A ring of 21 squares around 1/2 of a flux quantum

A B C D E ·
F ○ ○ G H ·
I J ○ ○ K L
M N O P Q ·
R S · T U ·

A flux f = 1/2 threads the hole ○, and the lettered unit squares are field-free, with Neumann walls. Bound the lowest eigenvalue λ₁ of the continuum magnetic Laplacian.

Bounds, including those on the difference between two levels, are rounded outwards (lower ones down, upper ones up). Gaps and that difference come from the printed bounds.

For an upper bound, let ψ have constant modulus, and let its phase change only across the strips from the hole to the outside: B, C, F and O of length 1; DG, GH, IJ, KL and PT of length 2; JNS of length 3. They cross at right angles in G and J, and add like resistors, to Σ1/length = 41/6, so λ₁ ≤ π²/(21×41/6) ≤ 0.0688.

From below, split ψ into its means on the squares and a remainder, which costs at least π². That gives 1/λ₁ ≤ 1/a + 1/π², where a is the lowest level of the squares' graph Laplacian, with the phase π on NO. Less 0.0333, that matrix has these Gaussian pivots:

square | neighbours | diagonal | pivot
A | B F | 1.9667 | 1.967
B | A C | 1.9667 | 1.458
C | B D | 1.9667 | 1.281
D | C E G | 2.9667 | 2.186
E | D H | 1.9667 | 1.509
F | A I | 1.9667 | 1.142
G | D H | 1.9667 | 1.348
H | E G K | 2.9667 | 1.015
I | F J M | 2.9667 | 2.032
J | I N | 1.9667 | 1.475
K | H L Q | 2.9667 | 1.953
L | K | 0.9667 | 0.455
M | I N R | 2.9667 | 2.290
N | J M O S | 3.9667 | 2.495
O | N P | 1.9667 | 1.566
P | O Q T | 2.9667 | 2.328
Q | K P U | 2.9667 | 1.461
R | M S | 1.9667 | 1.345
S | N R | 1.9667 | 0.157
T | P U | 1.9667 | 1.244
U | Q T | 1.9667 | 0.00029

All 21 are positive, so a > 0.0333 and λ₁ ≥ 0.0331. On Crouzeix–Raviart triangles of diameter h:

h | edges | Liu's bound | linear Ritz | gap/Ritz | time
1 | 143 | 0.0363 | 0.0443 | 18% | 20 ms
1/2 | 538 | 0.0382 | 0.0414 | 7.7% | 40 ms
1/4 | 2084 | 0.0390 | 0.0404 | 3.5% | 70 ms
1/8 | 8200 | 0.03942 | 0.03993 | 1.3% | 0.3 s

Given Liu's bound on a higher level, Lehmann–Goerisch with quartic elements encloses two.

f | graph bound | given | λ₁ | λ₂ | strips' bound
1/16 | 0.000627 | λ₃ ≥ 0.235 | 0.0007619 to 0.0007620 | 0.1484 to 0.1485 | π²/9184 ≤ 0.00108
1/8 | 0.00249 | λ₃ ≥ 0.249 | 0.003041 to 0.003042 | 0.1365 to 0.1366 | π²/2296 ≤ 0.00430
1/4 | 0.00992 | λ₃ ≥ 0.285 | 0.01205 to 0.01206 | 0.1063 to 0.1065 | π²/574 ≤ 0.0172
3/8 | 0.0218 | λ₃ ≥ 0.32 | 0.02644 to 0.02645 | 0.07730 to 0.07732 | 9π²/2296 ≤ 0.0387
7/16 | 0.0288 | λ₃ ≥ 0.332 | 0.03471 to 0.03472 | 0.06522 to 0.06523 | 7π²/1312 ≤ 0.0527
1/2 | 0.0331 | λ₃ ≥ 0.336 | 0.03967 to 0.03968 | 0.05898 to 0.05899 | 2π²/287 ≤ 0.0688

At f = 1/2 they avoid crossing by 0.0193 to 0.0194, and the lower quartic state has these probabilities, in percent and uncertified:

0.8 0.1 0.4 1.7 2.7   ·
2.4   ○   ○ 2.6 3.6   ·
4.8 5.7   ○   ○ 5.4 5.6
6.3 6.7 7.2 7.4 7.0   ·
7.0 7.1   · 7.8 7.7   ·